A moment bootstrap for the Emery model on the CuO chain

Spin-½ holes move on an infinite one-dimensional lattice with sites A and B in each cell. A is copper, and the rest oxygen. Each cell's bonds, with the far end's cell offset in brackets, are A–B, B–A(1). Each site has two bonds.

  H = −Σ_bonds t T_ij + Σ_sites [U d_i + ε n_i],

with T_ij = Σ_σ (c†_iσ c_jσ + h.c.), n_i = n_i↑ + n_i↓ and d_i = n_i↑ n_i↓. Here t = 1; U = 6, ε = 0 on A; U = 4, ε = 4 on B. There are n = 1/2 holes per site, or 1 per cell, and e is the ground-state energy per site. Which families of operators raise the lower bound on e most?

Bounds on e are rounded outwards (lower ones down, upper ones up). Gaps and percentages come from the rounded bounds.

For any operators O_a, the matrix ⟨O_a† O_b⟩ is positive semidefinite. The expectation values (moments) of a ground state averaged over the symmetries of H obey this. So the least energy of all symmetric moments that do, and that have the given density, is a lower bound, which a sum of squares certifies. Sites are named by position, so B1 is site B of cell 1. The equations of motion
  [c↑(A1), H] = −[c↑(B0) + c↑(B1)] + 6 n↓(A1) c↑(A1),
  [c↑(B0), H] = −[c↑(A0) + c↑(A1)] + 4 c↑(B0) + 4 n↓(B0) c↑(B0)
suggest which O to try.

Positive density matrices on single bonds, kept throughout, give e ≥ −0.41422. At that optimum the amplitudes g = ⟨c†_i↑ c_j↑⟩ around site A have Σg² = 2 × 0.177² ≈ 0.063, within Pauli's limit ⟨n↑⟩(1 − ⟨n↑⟩) = 0.427 × 0.573 ≈ 0.245. Operators are taken from windows: those of radius 0 to 4, counted in bonds, around the sites A0 B0 hold 2, 4, 6, 8 and 10 sites. Taking as O every c_i and c†_i in the largest window gives −0.35343. That optimum has Σg² = 2 × 0.154² ≈ 0.047. The site is empty, spin up, spin down or doubly occupied with probabilities 0.130, 0.435, 0.435 and 0, for which Cauchy–Schwarz allows 0.435(√0.130 + √0)² ≈ 0.057. Adding b_iσ = (2n_i,−σ − 1)c_iσ gives −0.26497. With windows of radius 0, 1, 2, 3 and 4 this bound is −0.41422, −0.27505, −0.26643, −0.26502 and −0.26497.

Upper bounds come from trial states. Uncorrelated sites, filled at random so as to minimize just the on-site terms, have energy 0. A Hartree–Fock state in a doubled cell (local spins up to 0.45, hardly any net spin) gives e ≤ −0.22858. Matrix-product states of bond dimension 16 and 40 give e ≤ −0.23565 and −0.23574. A gap is the distance from a lower bound to −0.23574, relative to the energy 0.23574 gained over the uncorrelated sites.

Each round now tries every remaining family and keeps the best. One-site operators fill the window of radius 4, and the others that of radius 3, which has 7 bonds. Here a pair i, j is a bond; a triple i, j, k is any three connected sites; l is two bonds from i; ñ_i = n_i − 1; S is the spin. Adjoints and all spin components are included. The 3-site ρ is the density matrix of the sites A0 B0 A1 and B0 A1 B1. A ground state also has ⟨[H, O]⟩ = 0, which is tried for number-conserving O of low degree whose equation needs no new moments. Trials above a size limit were skipped. Each entry is the rise of the rounded lower bound, in percent of the distance 0.02923 from −0.26497 to the upper bound, and 0 stands for anything under 0.05.
family | new moments at first | round 1 | round 2 | round 3 | round 4 | round 5 | round 6
{n_i, n_i², S_i, c†_i c_j} | 128 | 20.6 | 0.6 | 0.4 | 0.2 | 0 | not tried
{c_i c_i, c_i c_j} | 44 | 0 | 0 | 0 | 0 | 0 | 0
ñ_i c_j | 88 | 30.0 | 1.9 | 1.2 | 0.9 | kept | kept
S_i c_j | 112 | 68.9 | kept | kept | kept | kept | kept
c†_i c_j c_j | 88 | 6.0 | 1.3 | 1.0 | 0.3 | 0.4 | kept
ñ_i ñ_j | 11 | 0 | 0 | 0 | 0 | 0 | 0
S_i b_j | 112 | 54.5 | 1.8 | 1.8 | 0.7 | not tried | not tried
c†_i c_j c_k | 373 | 18.8 | 11.2 | 2.9 | kept | kept | kept
S_i c_l | 100 | 16.5 | 15.6 | kept | kept | kept | kept
S_i S_l | 23 | 0 | 0 | 0 | 0 | 0 | 0
3-site ρ | 94 | 41.4 | 4.1 | 2.3 | 0.7 | 0.3 | 0.2
⟨[H, O]⟩ = 0 | 0 | 4.7 | 1.2 | 0 | 0 | 0 | 0.1
Most of what S_i b_j offered in round 1 is also supplied by S_i c_j. Most of what 3-site ρ offered in round 1 is also supplied by S_i c_j.

In the ladder each row adds to those above it. The last columns are some uncertified means at one optimum. Sums and limits use their unrounded values.
added | moments | largest matrix | seconds for this solve alone | lower bound | gap | d_i on A | d_i on B | n_i on B | T_ij | S_i·S_j | Σg² | its Cauchy–Schwarz limit
bonds only | 14 | 4 | <0.1 | −0.41422 | 76% | 0.000 | 0.000 | 0.146 | 0.707 | 0.000 | 0.063 | 0.063
c_i | 26 | 10 | <0.1 | −0.35343 | 50% | 0.000 | 0.000 | 0.130 | 0.614 | −0.003 | 0.047 | 0.057
b_i | 54 | 20 | <0.1 | −0.26497 | 12% | 0.003 | 0.00008 | 0.128 | 0.532 | −0.036 | 0.035 | 0.077
S_i c_j | 166 | 34 | <0.1 | −0.24484 | 3.9% | 0.005 | 0.002 | 0.107 | 0.477 | −0.035 | 0.028 | 0.072
S_i c_l | 331 | 46 | 0.2 | −0.24028 | 1.9% | 0.004 | 0.002 | 0.105 | 0.466 | −0.026 | 0.027 | 0.069
c†_i c_j c_k | 992 | 82 | 2 | −0.23942 | 1.6% | 0.004 | 0.002 | 0.103 | 0.462 | −0.026 | 0.027 | 0.068
ñ_i c_j | 1237 | 96 | 3 | −0.23915 | 1.4% | 0.004 | 0.002 | 0.103 | 0.461 | −0.026 | 0.027 | 0.068
c†_i c_j c_j | 1520 | 110 | 4 | −0.23904 | 1.4% | 0.004 | 0.002 | 0.103 | 0.461 | −0.026 | 0.027 | 0.068
3-site ρ | 1562 | 110 | 4 | −0.23899 | 1.4% | 0.004 | 0.002 | 0.103 | 0.461 | −0.026 | 0.027 | 0.068
all the others at once | 2255 | 124 | 13 | −0.23860 | 1.2% | 0.004 | 0.002 | 0.102 | 0.459 | −0.025 | 0.026 | 0.068

From the bound −0.23899 after round 6, leaving out b_i costs 0.00126; S_i c_l costs 0.00126; S_i c_j costs 0.00119; c†_i c_j c_k costs 0.00043; c_i costs 0.00027; ñ_i c_j costs 0.00013; c†_i c_j c_j costs 0.00008; 3-site ρ costs 0.00005.

Result: −0.23860 ≤ e ≤ −0.23574, a gap of 1.2%. The best mean-field energy found, −0.22858, is too high by 0.00716 to 0.01002.